A lower bound worked in full for AsP, (4e, 4o)

The bond length is set to 1.99 Å. H is the Coulomb Hamiltonian of 4 electrons in the 4 natural orbitals of a ¹A₁ CASSCF/cc-pVTZ solution, with 22 inner orbitals (13 a₁, 1 a₂, 4 b₁, 4 b₂) kept full.

Orbitals (C2v labels; main atomic weights):
1 (b₁), 2 (b₂): π; P 3p 50%, As 4p 49%
3 (b₁), 4 (b₂): π*; As 4p 50%, P 3p 49%

With E_pq = Σ_σ a†_pσ a_qσ, and leaving out the constant energy of the nuclei and inner orbitals, H = Σ h_pq E_pq + ½ Σ (pq|rs)(E_pq E_rs − δ_qr E_ps). The integrals below, rounded to whole millihartrees (mEh), define this finite model, whose lower bounds say nothing about the continuum. Those not related to them by permutation symmetry are zero.
h₁₁ = −1294, h₂₂ = −1294, h₃₃ = −1101, h₄₄ = −1101, h₁₃ = −28, h₂₄ = 28
(11|11) = 338, (22|22) = 338, (33|33) = 339, (44|44) = 339, (11|22) = 309, (11|33) = 330, (11|44) = 303, (22|33) = 303, (22|44) = 330, (33|44) = 309
(12|12) = 15, (13|13) = 94, (14|14) = 10, (23|23) = 10, (24|24) = 94, (34|34) = 15
(11|13) = 10, (11|24) = −9, (12|34) = −13, (13|22) = 9, (13|24) = −73, (13|33) = 8, (13|44) = 8, (14|23) = −10, (22|24) = −10, (24|33) = −8, (24|44) = −8

Enclose its lowest singlet energy E by a trial state and a certificate short enough to check.

Energy bounds are rounded outwards (lower ones down, upper ones up), and floors on eigenvalues and the certificate's constant are rounded down. Gaps come from the printed energies.

The determinant Φ with occupations |2200⟩ has E₀ = 2h₁₁ + 2h₂₂ + (11|11) + (22|22) + 4(11|22) − 2(12|12) = −3294. These orthogonal functions have its spin:
E₃₁E₄₂Φ, with squared norm 4 and coupling to Φ 4(13|24) − 2(14|23) = −272
E₃₁²Φ/2, with coupling to Φ (13|13) = 94, lies −2h₁₁ + 2h₃₃ − (11|11) + (33|33) − 4(11|22) + 4(22|33) + 2(12|12) − 2(23|23) = 373 above it
E₄₂²Φ/2, with coupling to Φ (24|24) = 94
E₃₁²E₄₂²Φ/4, with coupling to Φ 0
On Φ and these, H − E₀ has the lower triangle [0; −272, 2204; 94, −266, 373; 94, −266, 0, 373; 0, −272, 94, 94, 774]. The coefficients 1, 0.08, −0.18, −0.18, 0.07 give E ≤ −3294 − 61.5938/1.0953 ≤ −3350.23. Full CI, which is numerically exact, gives E ≤ −3352.765, so the correlation energy E₀ − E is 58.765 mEh.

On 4 electrons, H is a sum over pairs of K = (h + h′)/3 + v, where h and h′ act on the pair's two electrons and v is their repulsion. A singlet has on average 3 singlet and 3 triplet pairs. Each costs at least K's lowest eigenvalue for its spin (the D condition). The normalized pair 11 has 2×(−1294)/3 + 338 = −524.7, and 12 has (−1294 − 1294)/3 + 309 ± 15. Here are K's blocks, as rounded lower triangles, each with a floor on its eigenvalues that was proved by exact elimination.
Singlet 11, 13, 22, 24, 33, 44: [−524.7; 0.9, −374.3; 15.0, 0, −524.7; 0, −23.0, −0.9, −374.3; 94.0, −1.9, 10.0, 0, −395.0; 10.0, 0, 94.0, 1.9, 15.0, −395.0] ≥ −581.0
Singlet 12, 14, 23, 34: [−538.7; 0.3, −485.3; −0.3, −86.0, −485.3; −83.0, −1.3, 1.3, −410.0] ≥ −579.4
Triplet 12, 14, 23, 34: [−568.7; 0.3, −505.3; 0.3, 60.0, −505.3; −63.0, −1.3, −1.3, −440.0] ≥ −594.5
Triplet 13, 24: [−562.3; −3.0, −562.3] ≥ −565.4
So E ≥ −3×581.0 − 3×594.5 = −3526.5, a gap of 296% of the correlation energy.

Holes give the Q condition. The full shell has the Fock elements F₁₁ = −1294 + 338 + 2×309 − 15 + 2×330 − 94 + 2×303 − 10 = 809, F₂₂ = −1294 + 338 + 2×309 − 15 + 2×303 − 10 + 2×330 − 94 = 809, F₃₃ = −1101 + 339 + 2×330 − 94 + 2×303 − 10 + 2×309 − 15 = 1003, F₄₄ = −1101 + 339 + 2×303 − 10 + 2×330 − 94 + 2×309 − 15 = 1003, F₁₃ = 24 and F₂₄ = −24, and the energy tr(h + F) = −1166. Its 4 holes have −F for h and the same repulsion, and form 3 singlet and 3 triplet pairs.
Singlet 11, 13, 22, 24, 33, 44: [−201.3; 2.8, −180.0; 15.0, 0, −201.3; 0, −23.0, −2.8, −180.0; 94.0, 0, 10.0, 0, −329.7; 10.0, 0, 94.0, 0, 15.0, −329.7] ≥ −386.3
Singlet 12, 14, 23, 34: [−215.3; −1.0, −291.0; 1.0, −86.0, −291.0; −83.0, 0, 0, −344.7] ≥ −385.3
Triplet 12, 14, 23, 34: [−245.3; −1.0, −311.0; −1.0, 60.0, −311.0; −63.0, 0, 0, −374.7] ≥ −400.4
Triplet 13, 24: [−368.0; −3.0, −368.0] ≥ −371.0
So E ≥ −1166 − 3×386.3 − 3×400.4 = −3526.1, a gap of 295%.

Subtracting squares first does better. Let γ_pq = ⟨E_pq⟩ and Γ_pq,rs = Σ_στ ⟨a†_pσ a†_qτ a_sτ a_rσ⟩ = Γ_qp,sr = Γ_rs,pq in a real state, so that ⟨H⟩ = Σ h_pq γ_pq + ½ Σ (pr|qs) Γ_pq,rs. ‖B‖² is ⟨B†B⟩ summed over any spin components, P†_pq = a†_p↑a†_q↓ + a†_q↑a†_p↓ (one term if p = q), and σ_pq = a†_p σ a_q with Pauli's matrices.
s₁ = ‖E₁₃ − E₂₄ + 0.36E₃₁ − 0.36E₄₂‖² = 0.1296γ₁₁ + 0.1296γ₂₂ + γ₃₃ + γ₄₄ + 1.1296Γ₁₃,₃₁ + 1.1296Γ₂₄,₄₂ + 0.72Γ₁₁,₃₃ − 1.44Γ₁₂,₃₄ − 2.2592Γ₁₄,₃₂ + 0.72Γ₂₂,₄₄
s₂ = ‖P†₁₁ + P†₂₂ + 0.24P†₃₃ + 0.24P†₄₄‖² = 2.1152 − γ₁₁ − γ₂₂ − 0.0576γ₃₃ − 0.0576γ₄₄ + 0.5Γ₁₁,₁₁ + 0.5Γ₂₂,₂₂ + 0.0288Γ₃₃,₃₃ + 0.0288Γ₄₄,₄₄ + Γ₁₁,₂₂ + 0.24Γ₁₁,₃₃ + 0.24Γ₁₁,₄₄ + 0.24Γ₂₂,₃₃ + 0.24Γ₂₂,₄₄ + 0.0576Γ₃₃,₄₄
s₃ = ‖E₁₂ + E₂₁ − 0.97E₃₄ − 0.97E₄₃‖² = γ₁₁ + γ₂₂ + 0.9409γ₃₃ + 0.9409γ₄₄ + 2Γ₁₂,₂₁ + 1.8818Γ₃₄,₄₃ + 2Γ₁₁,₂₂ − 3.88Γ₁₃,₂₄ − 3.88Γ₁₄,₂₃ + 1.8818Γ₃₃,₄₄
s₄ = ‖E₁₃ + E₂₄ + 0.02E₃₁ + 0.02E₄₂‖² = 0.0004γ₁₁ + 0.0004γ₂₂ + γ₃₃ + γ₄₄ + 1.0004Γ₁₃,₃₁ + 1.0004Γ₂₄,₄₂ + 0.04Γ₁₁,₃₃ + 0.08Γ₁₂,₃₄ + 2.0008Γ₁₄,₃₂ + 0.04Γ₂₂,₄₄
s₅ = ‖σ₂₄ − σ₁₃ + 0.28σ₃₁ − 0.28σ₄₂‖² = 0.2352γ₁₁ + 0.2352γ₂₂ + 3γ₃₃ + 3γ₄₄ − 2.1568Γ₁₃,₁₃ − 1.0784Γ₁₃,₃₁ − 2.1568Γ₂₄,₂₄ − 1.0784Γ₂₄,₄₂ + 1.68Γ₁₁,₃₃ − 1.12Γ₁₂,₃₄ − 2.24Γ₁₂,₄₃ + 4.3136Γ₁₄,₂₃ + 2.1568Γ₁₄,₃₂ + 1.68Γ₂₂,₄₄
s₆ = ‖E₁₂ − E₂₁ + 0.95E₄₃ − 0.95E₃₄‖² = γ₁₁ + γ₂₂ + 0.9025γ₃₃ + 0.9025γ₄₄ + 2Γ₁₂,₂₁ + 1.805Γ₃₄,₄₃ − 2Γ₁₁,₂₂ + 3.8Γ₁₃,₂₄ − 3.8Γ₁₄,₂₃ − 1.805Γ₃₃,₄₄
s₇ = ‖E₂₃ − E₁₄‖² = γ₃₃ + γ₄₄ + Γ₁₄,₄₁ + Γ₂₃,₃₂ − 2Γ₁₃,₄₂
s₈ = ‖E₁₁ + E₃₃ − E₂₂ − E₄₄‖² = γ₁₁ + γ₂₂ + γ₃₃ + γ₄₄ + Γ₁₁,₁₁ − 2Γ₁₂,₁₂ + 2Γ₁₃,₁₃ − 2Γ₁₄,₁₄ + Γ₂₂,₂₂ − 2Γ₂₃,₂₃ + 2Γ₂₄,₂₄ + Γ₃₃,₃₃ − 2Γ₃₄,₃₄ + Γ₄₄,₄₄
s₉ = ‖E₁₄ + E₂₃‖² = γ₃₃ + γ₄₄ + Γ₁₄,₄₁ + Γ₂₃,₃₂ + 2Γ₁₃,₄₂

In ⟨H⟩ − 93.7s₁ − 20s₂ − 6s₃ − 26.1s₄ − 8s₅ − 9s₆ − 23.2s₇ − 6s₈ − 1.4s₉, these coefficients change:
constant: −2.1152×20 ≥ −42.31
γ₁₁: −1294 − 0.1296×93.7 + 20 − 6 − 0.0004×26.1 − 0.2352×8 − 9 − 6 ≈ −1309.04
γ₂₂: −1294 − 0.1296×93.7 + 20 − 6 − 0.0004×26.1 − 0.2352×8 − 9 − 6 ≈ −1309.04
γ₃₃: −1101 − 93.7 + 0.0576×20 − 0.9409×6 − 26.1 − 3×8 − 0.9025×9 − 23.2 − 6 − 1.4 ≈ −1288.02
γ₄₄: −1101 − 93.7 + 0.0576×20 − 0.9409×6 − 26.1 − 3×8 − 0.9025×9 − 23.2 − 6 − 1.4 ≈ −1288.02
Γ₁₁,₁₁: 169 − 0.5×20 − 6 = 153
Γ₁₂,₁₂: 309 + 2×6 = 321
Γ₁₂,₂₁: 15 − 2×6 − 2×9 = −15
Γ₁₃,₁₃: 330 + 2.1568×8 − 2×6 ≈ 335.25
Γ₁₃,₃₁: 94 − 1.1296×93.7 − 1.0004×26.1 + 1.0784×8 ≈ −29.33
Γ₁₄,₁₄: 303 + 2×6 = 315
Γ₁₄,₄₁: 10 − 23.2 − 1.4 = −14.6
Γ₂₂,₂₂: 169 − 0.5×20 − 6 = 153
Γ₂₃,₂₃: 303 + 2×6 = 315
Γ₂₃,₃₂: 10 − 23.2 − 1.4 = −14.6
Γ₂₄,₂₄: 330 + 2.1568×8 − 2×6 ≈ 335.25
Γ₂₄,₄₂: 94 − 1.1296×93.7 − 1.0004×26.1 + 1.0784×8 ≈ −29.33
Γ₃₃,₃₃: 169.5 − 0.0288×20 − 6 ≈ 162.92
Γ₃₄,₃₄: 309 + 2×6 = 321
Γ₃₄,₄₃: 15 − 1.8818×6 − 1.805×9 ≈ −12.54
Γ₄₄,₄₄: 169.5 − 0.0288×20 − 6 ≈ 162.92
Γ₁₁,₂₂: 15 − 20 − 2×6 + 2×9 = 1
Γ₁₁,₃₃: 94 − 0.72×93.7 − 0.24×20 − 0.04×26.1 − 1.68×8 ≈ 7.25
Γ₁₁,₄₄: 10 − 0.24×20 = 5.2
Γ₁₂,₃₄: −146 + 1.44×93.7 − 0.08×26.1 + 1.12×8 = −4.2
Γ₁₂,₄₃: −20 + 2.24×8 = −2.08
Γ₁₃,₂₄: −26 + 3.88×6 − 3.8×9 = −36.92
Γ₁₃,₄₂: −20 + 2×23.2 − 2×1.4 = 23.6
Γ₁₄,₂₃: −26 + 3.88×6 − 4.3136×8 + 3.8×9 ≈ −3.03
Γ₁₄,₃₂: −146 + 2.2592×93.7 − 2.0008×26.1 − 2.1568×8 ≈ −3.79
Γ₂₂,₃₃: 10 − 0.24×20 = 5.2
Γ₂₂,₄₄: 94 − 0.72×93.7 − 0.24×20 − 0.04×26.1 − 1.68×8 ≈ 7.25
Γ₃₃,₄₄: 15 − 0.0576×20 − 1.8818×6 + 1.805×9 ≈ 18.8
Sharing each, unrounded, among its equal moments gives new integrals, and a new K.
Singlet 11, 13, 22, 24, 33, 44: [−566.69; 0.94, −559.76; 1.00, 0, −566.69; 0, −6.66, −0.94, −559.76; 7.25, −1.89, 5.20, 0, −532.83; 5.20, 0, 7.25, 1.89, 18.80, −532.83] ≥ −568.66
Singlet 12, 14, 23, 34: [−566.69; 0.33, −565.28; −0.33, −3.41, −565.28; −3.14, −1.33, 1.33, −550.21] ≥ −568.70
Triplet 12, 14, 23, 34: [−536.69; 0.33, −536.08; 0.33, 0.38, −536.08; −1.06, −1.33, −1.33, −525.14] ≥ −536.89
Triplet 13, 24: [−501.10; −30.26, −501.10] ≥ −531.37
So E ≥ −42.31 − 3×568.70 − 3×536.89 = −3359.08, a gap of 11%, and with the short trial state −3359.08 ≤ E ≤ −3350.23.

What each square buys, with the weights optimized afresh each time:
square | E ≥ with those up to it | E ≥ with all but it
s₁ | −3387.5 | −3510.4
s₂ | −3368.0 | −3362.4
s₃ | −3366.6 | −3361.3
s₄ | −3365.6 | −3361.4
s₅ | −3362.7 | −3364.2
s₆ | −3362.2 | −3362.2
s₇ | −3360.3 | −3361.8
s₈ | −3357.1 | −3360.3
s₉ | −3357.1 | −3357.1

A semidefinite program over all squares of aa, a†a† and a†a (DQG) certifies −3355.37 (a gap of 4.4%, in 0.05 s). Adding T1 and T2′, the sums of two squares of cubic operators whose three-electron terms cancel, gives −3353.535 (a gap of 1.3%, in 0.1 s).